N-representability conditions beyond T1 and T2: 5 electrons in 6 orbitals of the radical cation of allylamine with its C1–C2 bond stretched to 3.35 Å

C₃H₇N⁺, the radical cation of allylamine (SMILES C=CCN, with its heavy atoms numbered from the left), with its C1–C2 bond stretched from 1.34 to 3.35 Å. Bond lengths in Å: C1–H6 1.08. We keep 5 electrons in 6 localized ROHF/6-31G orbitals of the doublet, and freeze the other 26. Filled in the mean field: 1 = σ(C1–H6), 2 = σ(C1–C2). Half filled: 3 = p(C1). Empty: 4 = p(C2), 5 = σ*(C1–C2), 6 = σ*(C1–H6).

H = Σ h_pq E_pq + ½ Σ (pq|rs)(E_pq E_rs − δ_qr E_ps), where E_pq = a_p†a_q + b_p†b_q, and a and b annihilate up and down electrons. Our bounds are for this finite model, defined by these rounded integrals, with h_pq = h_qp, (pq|rs) = (qp|rs) = (rs|pq) and all others zero. Repulsion integrals under 3 were replaced by their mean field. All energies are in millihartree.
h11 = −2611, h22 = −1784, h33 = −2117, h44 = −1377, h55 = −2076, h66 = −1638, h12 = 5, h15 = −5, h16 = −174, h25 = −182, h26 = −32, h34 = 9, h56 = −98
(11|11) = 702, (11|22) = 207, (11|33) = 517, (11|44) = 141, (11|55) = 462, (11|66) = 639, (22|22) = 534, (22|33) = 224, (22|44) = 471, (22|55) = 308, (22|66) = 197, (33|33) = 605, (33|44) = 152, (33|55) = 499, (33|66) = 466, (44|44) = 586, (44|55) = 228, (44|66) = 137, (55|55) = 536, (55|66) = 420, (66|66) = 650
(12|12) = 7, (13|13) = 57, (15|15) = 46, (16|16) = 155, (23|23) = 5, (24|24) = 55, (25|25) = 93, (26|26) = 7, (35|35) = 30, (36|36) = 29, (45|45) = 7, (56|56) = 26
(11|12) = −16, (11|15) = −21, (11|16) = 26, (11|25) = 102, (11|26) = 31, (11|34) = −5, (11|56) = −6, (22|12) = 10, (22|15) = 15, (22|16) = 26, (22|25) = −112, (22|26) = −22, (22|56) = 13, (33|16) = 114, (33|25) = 111, (33|26) = 11, (33|34) = −5, (33|56) = −17, (44|12) = 6, (44|15) = 9, (44|16) = 12, (44|25) = −124, (44|26) = −22, (44|34) = 3, (44|56) = 12, (55|12) = 9, (55|15) = 16, (55|16) = 105, (55|25) = 88, (55|26) = 5, (55|34) = −3, (55|56) = −6, (66|12) = −19, (66|15) = −18, (66|16) = −38, (66|25) = 90, (66|26) = 33, (66|34) = −4, (66|56) = −7
(12|15) = 16, (12|16) = 15, (12|56) = 9, (13|23) = 6, (13|35) = 9, (13|36) = 36, (15|16) = 13, (15|25) = 4, (15|26) = 6, (15|56) = 28, (16|25) = 29, (16|26) = −10, (16|56) = −3, (23|35) = 11, (23|36) = 4, (24|45) = −19, (24|46) = −3, (25|26) = 13, (25|56) = −6, (26|56) = 7, (35|36) = 5

We want a narrow window on the energy E of the lowest doublet. What should we reach for if even the three-index conditions T1 and T2 aren't enough? The variational 2-RDM (two-electron reduced density matrix) lower bound, or bootstrap, is a semidefinite program. Its unknowns are the one- and two-body moments (expectation values), and it minimizes ⟨H⟩ under conditions that the true state meets. The moments that it finds, the minimizer, need not be those of any state. They can be taken real, and averaged over spin rotations and the changes of orbitals' signs that leave H unchanged. For an open shell, averaging over rotations makes the program smaller but the bound weaker. We start with the sum rules ⟨N⟩ = 5, ⟨E_pq N⟩ = 5⟨E_pq⟩ and ⟨S²⟩ = ¾, and with ⟨O†O⟩ ≥ 0 for every O that removes two electrons (the P condition), adds two (Q) or moves one (G). Once we have added the three-index conditions, we set a target for the gap. At each step we try several further conditions, and keep the cheapest that meets the target, or else the cheapest that gains at least half as much as the best.

For orbital 1, say, α1 = a1†a1, β1 = b1†b1, α1′ = 1 − α1, n1 = E11, m1 = 2 − n1, q1 = n1 − 1, S1 is its spin, and z1, s1 and d1 project on zero, single and double occupation. A configuration lists the number of electrons in each orbital. The upper bound comes from a trial state, here the lowest doublet eigenvector, at −7483.465. Its main configurations, with their weights rounded down, are 221000 89.8%, 211010 4.3%, 201020 2.4%, 201200 0.86%, 021002 0.71%, 121001 0.43%. Numbers are computed in floating point unless they are called proved. Proved bounds are rounded outwards. Unproved energies and gains can be off by 1 in their last digit, as we round them so that they add up. Working uses the printed numbers, an expectation value given without working uses the unrounded moments, and a 0 may be a small number rounded.

P, Q and G give −7517.395, which leaves a gap of 33.930. We show a few of the moments, rounded, in units of 10⁻³. We mostly pick ones that differ a lot from the trial state's, or that a test below depends on.
moment | meaning | trial state | minimizer
n5 | electrons in σ*(C1–C2) | 107 | 432
s3 | p(C1) singly occupied | 1000 | 749
m2n4 | holes in σ(C1–C2) times electrons in p(C2) | 35 | 216
m2n5 | holes in σ(C1–C2) times electrons in σ*(C1–C2) | 156 | 458
E52 | an electron from σ(C1–C2) to σ*(C1–C2) | 181 | 175
E65 | an electron from σ*(C1–C2) to σ*(C1–H6) | 27 | 87
E52m2 | an electron from σ(C1–C2) to σ*(C1–C2), times holes in σ(C1–C2) | −39 | −128
Against the trial state, the minimizer changes the terms of H that move no electrons by +63.03. Among the others, it saves most on moving an electron from σ(C1–C2) to σ*(C1–C2) (−53.69).

Erdahl's T1 condition is ⟨O†O + OO†⟩ ≥ 0 for any sum O of products of three annihilators. The three-body terms cancel. T2 is like T1, but for products of a creator followed by two annihilators. The negative eigenvalues of the whole T1 matrix, over spin orbitals, add up to −451 in those units, with most weight on products of the orbitals 245 (16%), 136 (16%), 224 (15%) and 255 (10%). Those of T2 add up to −1180, led by 5†24 (13%), 2†25 (7%), 2†23 (6%) and 1†25 (5%).

To find the numbered tests, we scan thousands of simple inequalities at the minimizer, and pick a few that it breaks, favouring short ones with a large estimated gain. For contrast, we sometimes add one that it meets.

(1) X = β4 + α5 + β5 + α6 − α2′ − β2′ takes integer values, so X(X − 1) ≥ 0.
⟨½X(X − 1)⟩ = ⟨α2′ + β2′ + α2′β2′ − α2′β4 − β2′β4 − α2′α5 − β2′α5 − α2′β5 − β2′β5 − α2′α6 − β2′α6 + β4α5 + β4β5 + β4α6 + α5β5 + α5α6 + β5α6⟩ = 153 + 153 + 94 − 54 − 54 − 145 − 84 − 84 − 145 − 12 − 10 + 40 + 43 + 4 + 69 + 4 + 9 = −19, which is impossible. The trial state gives 12.

(2) This tests the amplitude for moving a pair from σ(C1–C2) to σ*(C1–C2) with the T1 operators u = a2b2a4, v = b2a4a5 and w = a4a5b5, writing (u,v) for ⟨u†v + vu†⟩.
(u,u) = ⟨α2β2α4 + α2′β2′α4′⟩ = ⟨α4 + α2′β2′ − α2′α4 − β2′α4⟩ = 57 + 94 − 54 − 54 = 43
(v,v) = ⟨β2α4α5 + β2′α4′α5′⟩ = ⟨β2′ − β2′α4 − β2′α5 + α4α5⟩ = 153 − 54 − 84 + 43 = 58
(w,w) = ⟨α4α5β5 + α4′α5′β5′⟩ = ⟨1 − α4 − α5 − β5 + α4α5 + α4β5 + α5β5⟩ = 1000 − 57 − 216 − 216 + 43 + 40 + 69 = 663
(u,v) = ⟨−a5†a2β2′ + a5†a2α4⟩ = −(−64) + 9 = 73
(u,w) = ⟨a5†b5†b2a2⟩ = −202
(v,w) = ⟨−b5†b2 + b5†b2α4 + b5†b2α5⟩ = −88 + 11 + (−54) = −131
For O = 6u − 3v + w, (O,O) = 36(43) + 9(58) + 663 − 36(73) + 12(−202) − 6(−131) = −1533, which is impossible. The trial state gives 204.

T2′ extends T2 by letting each of its two squares add its own single annihilators, on any of the same orbitals, to O.
Adding all of T1, which costs 2695, leaves 12.737. Adding all of T2′ as well, which costs 30201, leaves 4.128.

Step 1. Together they give −7487.593, which leaves a gap of 4.128. We set a target of 0.2. The unit is now 10⁻⁴.
moment | meaning | trial state | minimizer
n5 | electrons in σ*(C1–C2) | 1074 | 2965
q3 | excess electrons in p(C1) | −2 | −1788
s3 | p(C1) singly occupied | 9998 | 8199
E52 | an electron from σ(C1–C2) to σ*(C1–C2) | 1813 | 2288
E65 | an electron from σ*(C1–C2) to σ*(C1–H6) | 267 | 612
Against the trial state, the minimizer changes the terms of H that move no electrons by +54.33. Among the others, it saves most on moving an electron from σ(C1–C2) to σ*(C1–C2) (−53.89).

(3) X = m1 − q3 − n6, or 3 less the electrons in σ(C1–H6), p(C1) and σ*(C1–H6), takes integer values, so X² ≥ X.
⟨X⟩ = ⟨m1 − q3 − n6⟩ = 320 − (−1788) − 350 = 1758
⟨X²⟩ = ⟨1 + m1 + n6 + 2 z1 − s3 + 2 d6 − 2 m1q3 − 2 m1n6 + 2 q3n6⟩ = 10000 + 320 + 350 + 2(103) − 8199 + 2(82) − 2(−40) − 2(409) + 2(−166) = 1771
⟨½X(X − 1)⟩ = ½(1771) − ½(1758) = 6.5, so it holds. The trial state gives 49.

We can ask that a few orbitals have a positive reduced density matrix, with only the electron numbers and spins that the other orbitals can complete. Its higher moments are new unknowns, shared with any other condition on those orbitals. Three-positivity is ⟨O†O⟩ ≥ 0 for every O with terms of degree one and three, with the three-body moments as new unknowns.
A condition's cost is its number of Lagrange multipliers: one for an equation or inequality, and r(r + 1)/2 for each spin block with r rows, which makes 2034 for P, Q and G. Its least eigenvalue is that of its matrix at the current minimizer, in the moments' units, with a row for each distinct product of operators. Its gain is the rise in the bound when we add it and solve again. A density matrix has a row for each allowed state. Higher moments are chosen to make the least eigenvalue as large as possible, even where kept conditions share them.
To search for good orbitals for a type and size of condition, we find its least eigenvalue on up to 20 sets, and try those where it is lowest. Other candidates may just take the orbitals of a numbered test.
condition | cost | least eigenvalue | gain
density matrix of {2,4,5} | 104 | −13 | 3.296
density matrix of {1,2,4,5} | 846 | −5.6 | 3.560
density matrix of {2,3,4,5} | 846 | −5.6 | 3.472
density matrix of {2,4,5,6} | 846 | −5.8 | 3.905
density matrices of all triples | 2080 | −13 | 3.461
three-positivity on {2,4,5,6} | 5732 | −58 | 3.592
three-positivity on {1,2,4,5,6} | 21330 | −58 | 3.821
three-positivity on {2,3,4,5,6} | 21330 | −58 | 3.887
We keep the density matrix of {2,4,5}, and the gap falls to 0.832.

Step 2.
moment | meaning | trial state | minimizer
q3 | excess electrons in p(C1) | −2 | −181
s3 | p(C1) singly occupied | 9998 | 9818
S3·S4 | spin correlation of p(C1) and p(C2) | 0 | −46
E52 | an electron from σ(C1–C2) to σ*(C1–C2) | 1813 | 1836
E65 | an electron from σ*(C1–C2) to σ*(C1–H6) | 267 | 307

The Brillouin conditions are ⟨[H, E_pq]⟩ = 0, which holds in any eigenstate.
condition | cost | least eigenvalue | gain
Brillouin conditions | 15 | – | 0.075
density matrix of {2,3,5} | 104 | −1.8 | 0.114
density matrix of {1,2,3,5} | 846 | −1.2 | 0.331
density matrix of {2,3,4,5} | 846 | −0.71 | 0.176
density matrix of {2,3,5,6} | 846 | −0.73 | 0.306
density matrix of {2,4,5,6} | 846 | −0.24 | 0.609
three-positivity on {1,2,3,5} | 5732 | −21 | 0.222
three-positivity on {1,2,3,4,5} | 21330 | −21 | 0.342
three-positivity on {1,2,3,5,6} | 21330 | −25 | 0.645
We keep three-positivity on {1,2,3,5,6}, and the gap falls to 0.187.

These two additions cost 21434, and meet the target. Leaving out each addition in turn would lose 0.241 and 0.645. With our additions but without T2′, the gap would be 0.213. For the member of the multiplet with Sz = S, which S₊ annihilates, instead of the average over rotations, P, Q, G, T1 and T2′ alone would leave 0.073.

For the conditions that we kept, the Lagrange multipliers write H as a constant plus terms with nonnegative expectation values (a sum-of-squares certificate, too long to print). Rounding them and the trial state, checking in exact arithmetic and rounding the result outwards proves −7483.652 ≤ E ≤ −7483.464.
Evaluating the certificate in the trial state shows where the remaining gap is, rounded so as to add up: 0.013 in P, 0.012 in all of T1, 0.014 in all of T2′, 0.072 in the density matrix of {2,4,5} and 0.076 in three-positivity on {1,2,3,5,6}. The other conditions have under 0.001 each.